Bounding an observable with 2-RDM conditions: 6 electrons in 6 orbitals of CrCH₂ with its C–H4 bond stretched to 1.95 Å

CrCH₂, with its C–H4 bond stretched from 1.09 to 1.95 Å. It lies in the xy plane. We keep 6 electrons in 6 localized ROHF/def2-SVP orbitals of the quintet, and freeze the other 26. Filled in the mean field: 1 = pz(C). Half filled: 2 = dxy(Cr), 3 = d(Cr), 4 = d′(Cr), 5 = d′′(Cr). Empty: 6 = sd(Cr).

H = Σ h_pq E_pq + ½ Σ (pq|rs)(E_pq E_rs − δ_qr E_ps), where E_pq = a_p†a_q + b_p†b_q, and a and b annihilate up and down electrons. Our bounds are for this finite model, defined by these rounded integrals, with h_pq = h_qp, (pq|rs) = (qp|rs) = (rs|pq) and all others zero. Repulsion integrals under 3 were replaced by their mean field. All energies are in millihartree.
h11 = −1909, h22 = −3211, h33 = −3205, h44 = −3224, h55 = −3087, h66 = −2469, h13 = 164, h15 = 417, h26 = 12, h35 = 57, h46 = −38
(11|11) = 434, (11|22) = 312, (11|33) = 311, (11|44) = 309, (11|55) = 319, (11|66) = 273, (22|22) = 775, (22|33) = 715, (22|44) = 722, (22|55) = 689, (22|66) = 515, (33|33) = 775, (33|44) = 741, (33|55) = 689, (33|66) = 512, (44|44) = 784, (44|55) = 696, (44|66) = 512, (55|55) = 719, (55|66) = 502, (66|66) = 415
(12|12) = 3, (13|13) = 9, (14|14) = 4, (15|15) = 37, (16|16) = 9, (23|23) = 30, (24|24) = 29, (25|25) = 28, (26|26) = 13, (34|34) = 19, (35|35) = 29, (36|36) = 21, (45|45) = 27, (46|46) = 23, (56|56) = 15
(11|13) = 6, (11|15) = 18, (11|35) = 4, (11|46) = 6, (22|13) = −42, (22|15) = −108, (22|26) = −5, (22|35) = −12, (22|46) = −3, (33|13) = −48, (33|15) = −107, (33|24) = −10, (33|26) = −8, (33|35) = −13, (33|46) = 14, (44|13) = −42, (44|15) = −108, (44|26) = −5, (44|35) = −23, (44|46) = 10, (55|13) = −39, (55|15) = −112, (55|24) = 10, (55|35) = −12, (55|46) = 19, (66|13) = −26, (66|15) = −66, (66|26) = −3, (66|35) = −4, (66|46) = 7
(12|23) = −3, (12|25) = −7, (12|36) = −3, (13|15) = 13, (13|24) = 3, (13|35) = −5, (14|23) = −3, (14|34) = −3, (14|45) = −7, (15|46) = −4, (23|34) = 5, (23|36) = 3, (23|45) = 11, (23|56) = −4, (24|26) = 5, (24|35) = −8, (25|34) = −3, (25|36) = 10, (25|45) = −5, (25|56) = −4, (26|35) = −3, (34|45) = 5, (35|46) = 3, (36|56) = −4

We want two-sided bounds on A = E53, the one-electron density matrix element between d(Cr) and d′′(Cr), in the lowest quintet. Which conditions matter for it? The variational 2-RDM (two-electron reduced density matrix) lower bound, or bootstrap, is a semidefinite program. Its unknowns are the one- and two-body moments (expectation values), and it minimizes ⟨H⟩ under conditions that the true state meets. The moments that it finds, the minimizer, need not be those of any state. They can be taken real, and averaged over spin rotations and the changes of orbitals' signs that leave H unchanged. For an open shell, averaging over rotations makes the program smaller but the bound weaker. We start with the sum rules ⟨N⟩ = 6, ⟨E_pq N⟩ = 6⟨E_pq⟩ and ⟨S²⟩ = 6, and with ⟨O†O⟩ ≥ 0 for every O that removes two electrons (the P condition), adds two (Q) or moves one (G). To bound A, we minimize ⟨A⟩ or ⟨−A⟩ instead, with the ceiling ⟨H⟩ ≤ −9611.45, which is just above the energy of CI in the configurations 211101, 111111, 210111 and 011121. We build several such CI states with the help of the exact eigenvector, and pick one with a small error. At each step we try further conditions, going on to larger ones, up to a limit, if none gains much. We shortlist them by their results, and from that list keep the cheapest that narrows the range at least three quarters as much as the best. Tables also give the gain in the energy bound.

For orbital 1, say, α1 = a1†a1, β1 = b1†b1, α1′ = 1 − α1, n1 = E11, m1 = 2 − n1, q1 = n1 − 1, S1 is its spin, and z1 and s1 project on zero and single occupation. A configuration lists the number of electrons in each orbital. We compare with a trial state, here the lowest quintet eigenvector, at −9613.503. Its main configurations, with their weights rounded down, are 211101 45.4%, 111111 44.5%, 210111 7.7%, 011121 1.8%, 012111 0.28%, 110121 0.06%. Numbers are computed in floating point unless they are called proved. Proved bounds are rounded outwards. Unproved energies and gains can be off by 1 in their last digit, as we round them so that they add up. Working uses the printed numbers, an expectation value given without working uses the unrounded moments, and a 0 may be a small number rounded.

The trial state has ⟨A⟩ = −0.1803. Adding λA to H, made Hermitian, would change its energy by λ⟨A⟩ − ½χλ² to second order, with χ = 1.7 per hartree. So actual states with a small extra energy g can shift ⟨A⟩ by about √(2χg). P, Q and G bound the energy by −9623.605, which is g = 12.155 below the ceiling, and that suggests a range of ±0.2033. Diagonalizing H + λA for all λ shows that actual quintet states within that g shift it by −0.1780 and +0.2391 at most.

Step 1. The range is −0.3514 to 0.0938, a width of 0.4452. We always look at the end that is further from the trial state's value. Here that is the upper end, the minimizer of ⟨−A⟩. We show a few of the moments, rounded, in units of 10⁻³. We mostly pick ones that differ a lot from the trial state's, or that A or a test below depends on.
moment | meaning | trial state | minimizer
s6 | sd(Cr) singly occupied | 1000 | 834
m1q6 | holes in pz(C) times excess electrons in sd(Cr) | 0 | 154
S1·S6 | spin correlation of pz(C) and sd(Cr) | −94 | 18
E31 | an electron from pz(C) to d(Cr) | −174 | −20
E51 | an electron from pz(C) to d′′(Cr) | −423 | −417
E53 | an electron from d(Cr) to d′′(Cr) | −180 | 94
E53m3 | an electron from d(Cr) to d′′(Cr), times holes in d(Cr) | −188 | 93
Against the trial state, the minimizer changes the terms of H that move no electrons by +1.36. Among the others, it saves most on moving an electron from pz(C) to d′′(Cr) (−9.07).

In the first two steps we search separately for broken equations ⟨[H, E_pq]⟩ = 0, and may reserve a numbered test for one of them, even if other kinds of test promise more. To find the other numbered tests, we scan thousands of simple inequalities at the minimizer, and pick a few that it breaks, favouring short ones with a large estimated gain.

(1) An eigenstate's energy doesn't change to first order when d′′(Cr) is rotated into d(Cr), so ⟨[H, E35]⟩ = 0. We write out the commutator's largest terms, with the moments as plain numbers, and add the others last.
⟨[H, E35]⟩ = ⟨−13 s3 − 26 S1·S5 + 12 s5 + 102 E31q5 − 39 E51n5 + 12 E51 + 13 E51² + …⟩ = −13(0.9239) − 26(−0.2703) + 12(0.5052) + 102(0.0566) − 39(0.1423) + 12(−0.4172) + 13(−0.2461) + (−8.78) ≈ −15.68, which is impossible.

(2) An odd number of electrons in pz(C), d′′(Cr) and sd(Cr) leaves a net spin. With Y = m1 − q5 − q6 − 1 and T = S1 + S5 − S6, Y + 2Tz is odd, so its square is at least 1, and averaging over rotations gives 3Y² + 4T² ≥ 3.
⟨Y²⟩ = ⟨3 − m1 + 2 q5 + 2 q6 + 2 z1 − s5 − s6 − 2 m1q5 − 2 m1q6 + 2 q5q6⟩ = 3000 − 477 + 2(−422) + 2(2) + 2(43) − 505 − 834 − 2(72) − 2(154) + 2(56) = 90
⟨T²⟩ = ⟨¾ s1 + ¾ s5 + ¾ s6 + 2 S1·S5 − 2 S1·S6 − 2 S5·S6⟩ = ¾(390) + ¾(505) + ¾(834) + 2(−270) − 2(18) − 2(98) ≈ 525
⟨3Y² + 4T² − 3⟩ = 3(90) + 4(525) − 3000 = −630, which is impossible. The trial state gives 1416.

(3) The spin of dxy(Cr) can couple to sd(Cr) only while that holds one electron, and S2·S6 is −¾ in a singlet and ¼ in a triplet. So S2·S6 ≤ ¼ s6.
⟨¼ s6 − S2·S6⟩ = ¼(834) − 240 = −31.5, which is impossible. The trial state gives 4.5.

Erdahl's T1 condition is ⟨O†O + OO†⟩ ≥ 0 for any sum O of products of three annihilators. The three-body terms cancel. Three sets in braces give the orbitals for each of O's three factors. Doublet or quartet limits O to that spin. We can ask that a few orbitals have a positive reduced density matrix, with only the electron numbers and spins that the other orbitals can complete. Its higher moments are new unknowns, shared with any other condition on those orbitals. A triangle inequality says that the probabilities of an occupation pattern on three spin orbitals and of its opposite have a nonnegative sum. The Brillouin conditions are ⟨[H, E_pq]⟩ = 0, which holds in any eigenstate. The stability condition is ⟨[O†, [H, O]]⟩ ≥ 0 for every combination O of the E_pq, which keeps N and S and so can't lower the energy.
A condition's cost is its number of Lagrange multipliers: one for an equation or inequality, and r(r + 1)/2 for each spin block with r rows, which makes 2034 for P, Q and G.
To search for good orbitals for a type of condition, we estimate the gains of many choices for the end that we look at, solve with up to three of the most promising, and list the best for that end. Other candidates may just take the orbitals of a numbered test. In all we solve with 15 conditions, and list 10. From a long list like this one we also drop some at random, but never the best of all for that end.
condition | cost | energy gain | least ⟨A⟩ | greatest ⟨A⟩ | width
(3) alone | 1 | 0.083 | −0.3511 | 0.0884 | 0.4395
(1) alone | 1 | 0.000 | −0.3280 | 0.0597 | 0.3877
Brillouin conditions | 15 | 0.000 | −0.3233 | 0.0554 | 0.3787
(3) for every choice of orbitals | 30 | 0.283 | −0.3509 | 0.0842 | 0.4351
density matrix of {1,5,6} | 49 | 4.052 | −0.3197 | 0.0175 | 0.3372
(2) for every choice of orbitals | 60 | 0.002 | −0.3514 | 0.0855 | 0.4369
quartet T1 | 210 | 0.000 | −0.3514 | 0.0938 | 0.4452
doublet T1 on {1}{2,3,4,5,6}{2,3,4,5,6} | 325 | 5.978 | −0.3175 | 0.0089 | 0.3264
all triangle inequalities | 440 | 0.231 | −0.3432 | 0.0819 | 0.4251
stability condition | 666 | 0.000 | −0.3514 | 0.0928 | 0.4442
The Brillouin conditions close 0% of the energy gap, and 15% of the range. We keep the density matrix of {1,5,6}.

Step 2. We look at the upper end, the minimizer of ⟨−A⟩. The unit is now 10⁻⁴.
moment | meaning | trial state | minimizer
s5 | d′′(Cr) singly occupied | 5260 | 4692
S1·S5 | spin correlation of pz(C) and d′′(Cr) | −1903 | −2751
S5·S6 | spin correlation of d′′(Cr) and sd(Cr) | 1224 | 429
E51 | an electron from pz(C) to d′′(Cr) | −4231 | −4572
E53 | an electron from d(Cr) to d′′(Cr) | −1803 | 175

T2 is like T1, but for products of a creator followed by two annihilators.
(4) This tests the spins and occupations of pz(C), d′(Cr) and d′′(Cr) with the T2 operators u = E45a1 and v = E41a5, writing (u,v) for ⟨u†v + vu†⟩.
(u,u) = ⟨½ − ½ q4 + ½ q5 + ½ m1q4 − ½ m1q5 − ½ q4q5 − 2 S4·S5⟩ = 5000 − ½(−77) + ½(−4664) + ½(−181) − ½(545) − ½(−81) − 2(1283) = −182, which is already impossible
(v,v) = ⟨½ − ½ q4 + ½ q5 + ½ m1q4 − ½ m1q5 − ½ q4q5 − 2 S1·S4⟩ = 5000 − ½(−77) + ½(−4664) + ½(−181) − ½(545) − ½(−81) − 2(−1094) = 4572
(u,v) = ⟨−¼ + ¼ q4 − ¼ q5 − ¼ m1q4 + ¼ m1q5 + ¼ q4q5 + S1·S4 − S1·S5 + S4·S5⟩ = −2500 + ¼(−77) − ¼(−4664) − ¼(−181) + ¼(545) + ¼(−81) + (−1094) − (−2751) + 1283 = 1748
For O = 5u − v, (O,O) = 25(−182) + 4572 − 10(1748) = −17458, which is impossible. The trial state gives 2864.

(5) The spin of d′(Cr) can couple to d′′(Cr) only while that holds one electron. So S4·S5 ≤ ¼ s5.
⟨¼ s5 − S4·S5⟩ = ¼(4692) − 1283 = −110, which is impossible. The trial state gives 12.

Braces limit O to some orbitals.
We solve with 13 conditions, and list 8.
condition | cost | energy gain | least ⟨A⟩ | greatest ⟨A⟩ | width
T2 on {4}†{1}{5} | 4 | 0.547 | −0.3175 | 0.0106 | 0.3281
density matrix of {4,5} | 13 | 0.444 | −0.3172 | 0.0137 | 0.3309
Brillouin conditions | 15 | 0.161 | −0.2870 | −0.0202 | 0.2668
(5) for every choice of orbitals | 30 | 0.657 | −0.3166 | 0.0079 | 0.3245
quartet T2 on {1,2,3} | 45 | 0.000 | −0.3197 | 0.0175 | 0.3372
quartet T2 on {1,2,3,5} | 300 | 0.326 | −0.3159 | 0.0157 | 0.3316
T1 on {1,4,5}{3,4,5}{4,5,6} | 461 | 2.882 | −0.3000 | −0.0246 | 0.2754
stability condition | 666 | 0.000 | −0.3191 | 0.0144 | 0.3335
The Brillouin conditions close 3% of the energy gap, but 21% of the range. We keep the Brillouin conditions.

Step 3. We look at the upper end, the minimizer of ⟨−A⟩.
moment | meaning | trial state | minimizer
s6 | sd(Cr) singly occupied | 10000 | 8820
S1·S6 | spin correlation of pz(C) and sd(Cr) | −945 | −277
S4·S6 | spin correlation of d′(Cr) and sd(Cr) | 2463 | 2440
E51 | an electron from pz(C) to d′′(Cr) | −4231 | −3842
E53 | an electron from d(Cr) to d′′(Cr) | −1803 | −202

(6) The spin of d′(Cr) can couple to sd(Cr) only while that holds one electron. So S4·S6 ≤ ¼ s6.
⟨¼ s6 − S4·S6⟩ = ¼(8820) − 2440 = −235, which is impossible. The trial state gives 37.

(7) While sd(Cr) holds one electron, the other orbitals have spin 3/2 or 5/2, to make 2 in all. Then S6·S = ½(S² + S6² − (S − S6)²) is 3/2 or −1. So S6·S ≤ (3/2) s6.
⟨S6·S⟩ = ⟨¾ s6 + S1·S6 + S2·S6 + S3·S6 + S4·S6 + S5·S6⟩ = ¾(8820) + (−277) + 2466 + 2232 + 2440 + 522 = 13998
⟨(3/2) s6 − S6·S⟩ = (3/2)(8820) − 13998 = −768, which is impossible. The trial state gives 46.

T2′ extends T2 by letting each of its two squares add its own single annihilators, on any of the same orbitals, to O.
We solve with 12 conditions, and list 8.
condition | cost | energy gain | least ⟨A⟩ | greatest ⟨A⟩ | width
(7) alone | 1 | 0.237 | −0.2856 | −0.0296 | 0.2560
(6) alone | 1 | 0.055 | −0.2865 | −0.0240 | 0.2625
(7) for every choice of orbitals | 6 | 0.237 | −0.2856 | −0.0306 | 0.2550
(6) for every choice of orbitals | 30 | 0.652 | −0.2835 | −0.0300 | 0.2535
density matrices of {1,3,5} and {2,5,6} | 98 | 1.903 | −0.2748 | −0.0674 | 0.2074
T1 on {1,5}{2,3}{1,3,6} | 246 | 2.344 | −0.2718 | −0.0501 | 0.2217
all triangle inequalities | 440 | 0.004 | −0.2863 | −0.0226 | 0.2637
T2′ on {1,3,5} | 606 | 0.959 | −0.2804 | −0.0399 | 0.2405
We keep the density matrices of {1,3,5} and {2,5,6}.

Step 4. We look at the upper end, the minimizer of ⟨−A⟩.
moment | meaning | trial state | minimizer
m1q6 | holes in pz(C) times excess electrons in sd(Cr) | 0 | 346
S1·S4 | spin correlation of pz(C) and d′(Cr) | −1532 | −812
S1·S6 | spin correlation of pz(C) and sd(Cr) | −945 | −399
E51 | an electron from pz(C) to d′′(Cr) | −4231 | −3824
E53 | an electron from d(Cr) to d′′(Cr) | −1803 | −674

(8) This tests the spins and occupations of pz(C), d(Cr) and sd(Cr) with the T1 operators u = a1a3b6, v = a1b3a6 and w = b1a3a6.
(u,u) = ⟨α1α3β6 + α1′α3′β6′⟩ = ⟨¼ + ¼ q3 + ¼ q6 − ¼ m1q3 − ¼ m1q6 + ¼ q3q6 + ⅓ S1·S3 − ⅓ S1·S6 − ⅓ S3·S6⟩ = 963
(v,v) = ⟨α1β3α6 + α1′β3′α6′⟩ = ⟨¼ + ¼ q3 + ¼ q6 − ¼ m1q3 − ¼ m1q6 + ¼ q3q6 − ⅓ S1·S3 + ⅓ S1·S6 − ⅓ S3·S6⟩ = 1982
(w,w) = ⟨β1α3α6 + β1′α3′α6′⟩ = ⟨¼ + ¼ q3 + ¼ q6 − ¼ m1q3 − ¼ m1q6 + ¼ q3q6 − ⅓ S1·S3 − ⅓ S1·S6 + ⅓ S3·S6⟩ = 3767
(u,v) = ⟨−a3†b6†b3a6⟩ = ⟨⅔ S3·S6⟩ = 1519
(u,w) = ⟨−a1†b6†b1a6⟩ = ⟨⅔ S1·S6⟩ = −266
(v,w) = ⟨−a1†b3†b1a3⟩ = ⟨⅔ S1·S3⟩ = −1285
For O = 6u − 5v − w, (O,O) = 36(963) + 25(1982) + 3767 − 60(1519) − 12(−266) + 10(−1285) = −12813, which is impossible. The trial state gives 2846.

(9) Let T = S4 + S6, the spin of d′(Cr) and sd(Cr), and R = S − T. They must couple to spin 2, so T·S = ½(S² + T² − R²) is 0 if T² = 0, and otherwise has these ranges: T² = ¾, −1 to 3/2; T² = 2, −2 to 3. So 3 + 6 T² − 5 T·S ≥ 0.
⟨T²⟩ = ⟨¾ s4 + ¾ s6 + 2 S4·S6⟩ = ¾(9801) + ¾(9410) + 2(2421) ≈ 19250
⟨T·R⟩ = ⟨S1·S4 + S2·S4 + S3·S4 + S4·S5 + S1·S6 + S2·S6 + S3·S6 + S5·S6⟩ = −812 + 2423 + 2239 + 1478 + (−399) + 2257 + 2279 + 897 = 10362
With T·S = T² + T·R, ⟨3 + 6 T² − 5 T·S⟩ = ⟨3 + T² − 5 T·R⟩ = 30000 + 19250 − 5(10362) = −2560, which is impossible. The trial state gives 2138.

Three-positivity is ⟨O†O⟩ ≥ 0 for every O with terms of degree one and three, with the three-body moments as new unknowns.
We solve with 16 conditions, and list 8.
condition | cost | energy gain | least ⟨A⟩ | greatest ⟨A⟩ | width
(9) alone | 1 | 0.067 | −0.2748 | −0.0686 | 0.2062
(8) with any coefficients | 6 | 0.159 | −0.2748 | −0.0698 | 0.2050
(9) for every choice of orbitals | 15 | 0.212 | −0.2748 | −0.0695 | 0.2053
T1 on {1,3,6} | 37 | 0.168 | −0.2748 | −0.0709 | 0.2039
quartet T2 on {1,2,3,4} | 300 | 0.000 | −0.2748 | −0.0674 | 0.2074
T1 on {1,2}{2,4,6}{2,3,5,6} | 735 | 2.411 | −0.2525 | −0.0999 | 0.1526
three-positivity on {4,5,6} | 1094 | 0.682 | −0.2703 | −0.0731 | 0.1972
T2 on {2,3,4,5}†{1,6}{3,5,6} | 1200 | 2.013 | −0.2587 | −0.0887 | 0.1700
We keep T1 on {1,2}{2,4,6}{2,3,5,6}.

Step 5. We look at the upper end, the minimizer of ⟨−A⟩.
moment | meaning | trial state | minimizer
s6 | sd(Cr) singly occupied | 10000 | 9527
S1·S6 | spin correlation of pz(C) and sd(Cr) | −945 | −606
E51 | an electron from pz(C) to d′′(Cr) | −4231 | −3845
E53 | an electron from d(Cr) to d′′(Cr) | −1803 | −999
E53q4 | an electron from d(Cr) to d′′(Cr), times excess electrons in d′(Cr) | 0 | 152

(10) This tests the amplitude for moving an electron from d(Cr) to d′′(Cr) with the T2 operators u = b1†a4b4, v = b3†a4b4 and w = b5†a4b4.
(u,u) = ⟨β1′α4β4 + β1α4′β4′⟩ = ⟨½ − ½ q4 − ½ s4 + ½ m1q4⟩ = 5000 − ½(−84) − ½(9885) + ½(−111) = 44
(v,v) = ⟨β3′α4β4 + β3α4′β4′⟩ = ⟨½ − ½ s4 − ½ q3q4⟩ = 5000 − ½(9885) − ½(−57) = 86
(w,w) = ⟨α4β4β5′ + α4′β4′β5⟩ = ⟨½ − ½ s4 − ½ q4q5⟩ = 5000 − ½(9885) − ½(5) = 55
(u,v) = ⟨b3†b1 − b3†b1α4 − b3†b1β4⟩ = ⟨−½ E31q4⟩ = −½(126) = −63
(u,w) = ⟨b5†b1 − b5†b1α4 − b5†b1β4⟩ = ⟨−½ E51q4⟩ = −½(−12) = 6
(v,w) = ⟨b5†b3 − b5†b3α4 − b5†b3β4⟩ = ⟨−½ E53q4⟩ = −½(152) = −76
For O = u + v + w, (O,O) = 44 + 86 + 55 + 2(−63) + 2(6) + 2(−76) = −81, which is impossible. The trial state gives 0.4.

We solve with 21 conditions, and list 10.
condition | cost | energy gain | least ⟨A⟩ | greatest ⟨A⟩ | width
T2 on {1,3,5}†{4}{4} | 6 | 0.016 | −0.2524 | −0.1001 | 0.1523
density matrix of {2,3,4,5} | 141 | 0.334 | −0.2497 | −0.1160 | 0.1337
T1 on {2,3,4,5} | 220 | 0.176 | −0.2512 | −0.1027 | 0.1485
T2′ on {1,4,5} | 606 | 0.166 | −0.2500 | −0.1009 | 0.1491
T2 on {1,2,4,5}†{1,4}{3,4,5} | 1200 | 0.445 | −0.2468 | −0.1052 | 0.1416
T2′ on {2,4}†{3,5,6}{1,2,4,6} | 1964 | 0.298 | −0.2495 | −0.1076 | 0.1419
all of T1 | 2695 | 1.303 | −0.2365 | −0.1192 | 0.1173
T2′ on {1,3,4,5} | 2928 | 0.294 | −0.2476 | −0.1041 | 0.1435
T2 on {2,3,4,5}†{1,2,6}{2,3,5,6} | 3906 | 0.696 | −0.2464 | −0.1129 | 0.1335
T2′ on {1,2,3,4,6}†{2,4,6}{1,2,3,4,5} | 11983 | 0.737 | −0.2416 | −0.1134 | 0.1282
We keep all of T1.

For comparison, we add whole conditions to P, Q and G in place of ours.
condition | cost | energy gap | width | width with the Brillouin conditions too
all of T1 | 2695 | 1.614 | 0.2293 | 0.1675
all of T2′ | 30201 | 0.030 | 0.1716 | 0.1164

For the member of the multiplet with Sz = S, which S₊ annihilates, instead of the average over rotations, P, Q and G alone would cost 5772 and leave an energy gap of 0.000.

For the conditions that we kept, the Lagrange multipliers write A and −A as constants plus terms with nonnegative expectation values (sum-of-squares certificates, too long to print). Rounding them and the trial state, checking in exact arithmetic and rounding the result outwards proves −0.2365 ≤ ⟨A⟩ ≤ −0.1192.